O(4) quantum rotors on the triangular bilayer

Each site of the infinite triangular bilayer (one layer directly above the other) has a unit vector n with 4 components, whose squared angular momentum L² has levels l(l + 2). A site has 6 in-plane bonds and 1 interlayer bond.
H = ½ Σ L_i² − 4 Σ_in-plane n_i·n_j − 12 Σ_interlayer n_i·n_j.
Bound the ground-state energy per site, e.

Bounds are rounded outwards (lower ones down, upper ones up). Gaps come from the printed bounds.

Write the coupling as −18n·γn, where the matrix γ has 1/9 on in-plane bonds and 1/3 on interlayer bonds. Then −1 ≤ γ ≤ 1, and dropping L² gives e ≥ −18. Next give each bond the share |γ_ij| of its ends' kinetic energy. Its ground state is rotation invariant, and there it is |γ_ij| times the pendulum L² − 36 cos θ, with cos θ = n_i·n_j, which is tridiagonal on the zonal harmonics C_l, since cos θ C_l = ((l + 2)C_(l+1) + l C_(l−1))/(2l + 2). Its off-diagonal entries are negative, so putting any positive numbers in place of the C_l bounds it by the least ratio of a row's value to its C_l. Successive ratios C_l/C_(l−1) = 0.683, 0.534, 0.422, 0.338, 0.274, 0.228, 0.234, 1, 1, … give at least −24.61. The shares add up to ½ per site, so e ≥ −12.305.

Completing a square gives L_i² ≥ div F_i − F_i² for any tangent field F_i. For a matrix B = b(γ), let F_i be the part of (Bn)_i tangent to the sphere, and s = n_i·(Bn)_i. Then L_i² ≥ 3(B_ii − s) + s² − (Bn)_i², and s² − 3s ≥ −9/4. What is left of H is a quadratic form in unit vectors, which its extreme eigenvalue bounds, so
e ≥ (3/2) tr b − 9/8 − ½ max(b² + 36γ),
with the trace taken per site and the maximum over −1 ≤ γ ≤ 1. Closed walks, with steps u = 1/9 and v = 1/3, give tr γ² = 6u² + v² = 5/27, tr γ³ = 12u³ = 4/243, tr γ⁴ = 90u⁴ + 36u²v² + v⁴ = 55/729, tr γ⁵ = 360u⁵ + 120u³v² = 160/6561 and tr γ⁶ = 2040u⁶ + 1350u⁴v² + 90u²v⁴ + v⁶ ≈ 0.0418, while tr γ = 0.
b = 4.66 − 3.86γ has tr b = 4.66 and b² + 36γ = 21.7156 + 0.0248γ + 14.8996γ² ≤ 36.64, so e ≥ −12.455.
b = 5.95 − 3.55γ − 2.12γ² has tr b ≈ 5.55741 and b² + 36γ = 35.4025 − 6.245γ − 12.6255γ² + 15.052γ³ + 4.4944γ⁴ ≤ 36.079, so e ≥ −10.829.
b = 6 − 3.05γ − 1.67γ² − 1.1γ³ has tr b ≈ 5.67263 and b² + 36γ = 36 − 0.6γ − 10.7375γ² − 3.013γ³ + 9.4989γ⁴ + 3.674γ⁵ + 1.21γ⁶ ≤ 36.033, so e ≥ −10.633.
The spherical model's b = √(36 − 36γ) has tr b ≥ 5.8141 by Gauss quadrature, so e ≥ −10.404, which is the spin-wave energy less 9/8.

From above, independent rotors with |ψ|² = exp(κ cos θ) have ⟨cos θ⟩ = m(κ) = I₂(κ)/I₁(κ) and energy (3/8)κm − 18m². At κ = 11, m = 0.86706 and e ≤ −9.955. If |ψ|² is the distribution of the directions of correlated Gaussian vectors, the bound is only −8.512.

The table collects the lower bounds, by the degree of b. Gaps to −9.955 are relative to the best trial state's zero-point energy, −9.955 + 18 = 8.045.
method | e ≥ | gap | seconds
single bonds | −12.305 | 29% | –
degree 1 | −12.455 | 31% | 0.005
degree 2 | −10.829 | 11% | 0.008
degree 3 | −10.633 | 8.4% | 0.02
degree 5 | −10.469 | 6.4% | 0.02
degree 8 | −10.420 | 5.8% | 0.1
square root | −10.404 | 5.6% | 0.2
So −10.404 ≤ e ≤ −9.955. Second-order perturbation theory gives −(3 × 16 + 1/2 × 144)/12 ≈ −10.000, which isn't excluded. Spin waves give −18 + 3/2 × 5.814 ≈ −9.28, above a trial state.

With the coupling scaled, and the better lower bound's gap relative to the size of the upper bound:
factor | e ≥ (bonds) | e ≥ (square root) | e ≤ | state | gap
1/8 | −0.671 | −0.292 | −0.141 | Gaussian | 107%
1/4 | −1.987 | −1.265 | −0.985 | product | 28%
1/2 | −5.17 | −3.96 | −3.60 | product | 10%
2 | −27.69 | −24.80 | −24.22 | product | 2.4%
4 | −59.98 | −55.69 | −54.94 | product | 1.4%
16 | −263.33 | −254.25 | −252.94 | product | 0.52%